The Hartree–Fock weight in methylphosphine, from energy moments

Methylphosphine, CH₅P, has the SMILES CP, whose order numbers its heavy atoms. The conformer taken has these (x, y, z) in Å and their images under x → −x: C1 (0, 0.29, −0.66), P2 (0, 0.22, 1.18), H on C1 (−0.88, 0.84, −1.00), H on C1 (0, −0.69, −1.14), H on P2 (−1.04, −0.75, 1.31). Ĥ is the Coulomb Hamiltonian of 8 electrons (18 more are frozen) in 8 orbitals: 8a′² 3a″² 9a′² 10a′² of Hartree–Fock (RHF) in cc-pVDZ, and the span of their 4 most occupied MP2 natural virtuals. Its rounded integrals define a finite-basis problem, not the continuum one. Energies are in mEh, with totals counted from E(RHF) = −381.509 Eh. The Fock levels are 8a′ −575 (50% on C1), 3a″ −488 (61% on H), 9a′ −481 (43% on C1), 10a′ −362 (82% on P2), 4a″ 322 (61% on P2), 11a′ 341 (59% on P2), 12a′ 550 and 13a′ 675. Percentages are uncertified weights of orbitals on atoms (all H together) and, below, of vectors in excitations i → a of the RHF determinant (only the largest are listed).

ψ is the lowest of 924 ¹A′ states (in Cs), with energy E₀. Bound w = |⟨Φ|ψ⟩|², for the RHF determinant Φ, from its Lanczos coefficients a_k (diagonal) and b_k, which encode its energy moments, and a sharp floor under the second level. Bounds are rounded outwards. Widths are taken from the printed bounds; other table entries, intermediate steps and diagnostics use unrounded values.

As exceptions, (V/D)², the share of the variance and the share of the slack come from the printed numbers.

The second ¹A′ level (93% 10a′ → 11a′), rounded down, is β = 395. A verified Cholesky factorization of Ĥ − β plus a rank-one term proves that only ψ lies below it (this step needs the whole matrix, and is not timed below). So w is Φ's whole weight below 395. These are the heaviest excitations in ψ, each with the norm V and mean energy D of its part of ĤΦ, and the first-order weight (V/D)² (all uncertified):
excitation | coupling V | energy D | (V/D)² | weight in ψ
10a′² → 4a″² | 64 | 788 | 0.0066 | 0.0057
10a′² → 11a′² | 58 | 848 | 0.0047 | 0.0035
9a′² → 11a′² | 67 | 1121 | 0.0036 | 0.0030
3a″² → 4a″² | 54 | 1149 | 0.0022 | 0.0019
8a′² → 12a′² | 70 | 1655 | 0.0018 | 0.0018

Their V² make up 33% of the variance, b₁² = 246.01². With a₁ = 0, Cantelli's inequality gives w ≥ 395²/(395² + 246.01²) ≈ 0.720. Next, a₂ = 1469.23, so the Ritz values are 734.615 ∓ √(734.615² + 246.01²) = −40.10 and 1509.33. As E₀ is below the first, averaging (Ĥ − 1509.33)² in Φ gives w ≤ (246.01² + 1509.33²)/1549.43² ≈ 0.975 (Gauss). For the other side, the pivots of the Lanczos matrix minus β start from d₁ = −395, with d₂ = 1469.23 − 395 + 246.01²/395 = 1227.4. Closing the chain with a* = β + b₂²/d₂ = 395 + 461.31²/1227.4 = 568.4 makes β an eigenvalue, with the levels −51.4, 395 and 1694 (Gauss–Radau) and the lowest eigenvector (1, −0.2090, 0.1555). No spectrum with these moments has less weight below β (Chebyshev–Markov–Stieltjes), so w ≥ 1/(1 + 0.2090² + 0.1555²) ≈ 0.936.

Repeating this for 8 steps (9 ms to find a_k and b_k), the lowest levels also enclose E₀ (Lehmann, Ritz). The last column uses the uncertified w = 0.96591:
k | a_k | b_k | d_k | a* | E₀ ≥ | E₀ ≤ | w ≥ | w ≤ | width/(1 − w)
1 | 0 | 246 | −395 | 242 | −153.3 | 0 | 0.720 | 1 | 8.2
2 | 1469 | 461 | 1227 | 568 | −51.5 | −40.0 | 0.936 | 0.975 | 1.1
3 | 1949 | 907 | 1381 | 990 | −45.3 | −43.0 | 0.9590 | 0.9688 | 0.29
4 | 2294 | 868 | 1304 | 972 | −44.20 | −43.75 | 0.9641 | 0.9667 | 0.076
5 | 2768 | 1241 | 1796 | 1252 | −43.98 | −43.86 | 0.96545 | 0.96618 | 0.021
6 | 2786 | 1204 | 1534 | 1339 | −43.927 | −43.896 | 0.96577 | 0.96601 | 0.0070
7 | 3128 | 1431 | 1788 | 1540 | −43.9145 | −43.9052 | 0.965871 | 0.965952 | 0.0024
8 | 2999 | 1302 | 1459 | 1557 | −43.9114 | −43.9084 | 0.965899 | 0.965929 | 0.00088

At k = 3, 71% of the slack is in the lower bound, whose spectrum puts 0.016 at 395. The true second level has 6.9×10⁻⁵, and the heaviest excited levels have 0.0021 at 752 (72% 10a′² → 4a″²), 0.0053 at 815 (69% 10a′² → 11a′²) and 0.0023 at 998 (54% 3a″ 9a′ → 4a″ 11a′), uncertified. Lowering β to 176 or 44 would leave w ≥ 0.938 or 0.829. Knowing E₀ = −43.91 would give Eckart's w ≥ 395/438.91 ≈ 0.899, and Gordon's w ≤ 1/(1 + (43.91/246.01)²) ≈ 0.970, and then [0.9610, 0.9666] at k = 2, [0.9648, 0.9661] at k = 3 and [0.96573, 0.96596] at k = 4.

Varying C1–P2 (moving its two sides rigidly), with new orbitals each time:
C1–P2 | b₁ | a₂ | b₂ | β | w ≥ (Cantelli) | w at k = 2 | w later | heaviest excitation
1.60 Å | 244 | 1505 | 471 | 423 | 0.750 | [0.942, 0.976] | [0.9662, 0.9685] at k = 4 | 0.59% 10a′² → 4a″²
1.84 Å | 246 | 1469 | 461 | 395 | 0.720 | [0.936, 0.975] | [0.9641, 0.9667] at k = 4 | 0.57% 10a′² → 4a″²
2.20 Å | 250 | 1328 | 485 | 285 | 0.565 | [0.889, 0.969] | [0.9531, 0.9547] at k = 5 | 0.75% 10a′² → 11a′²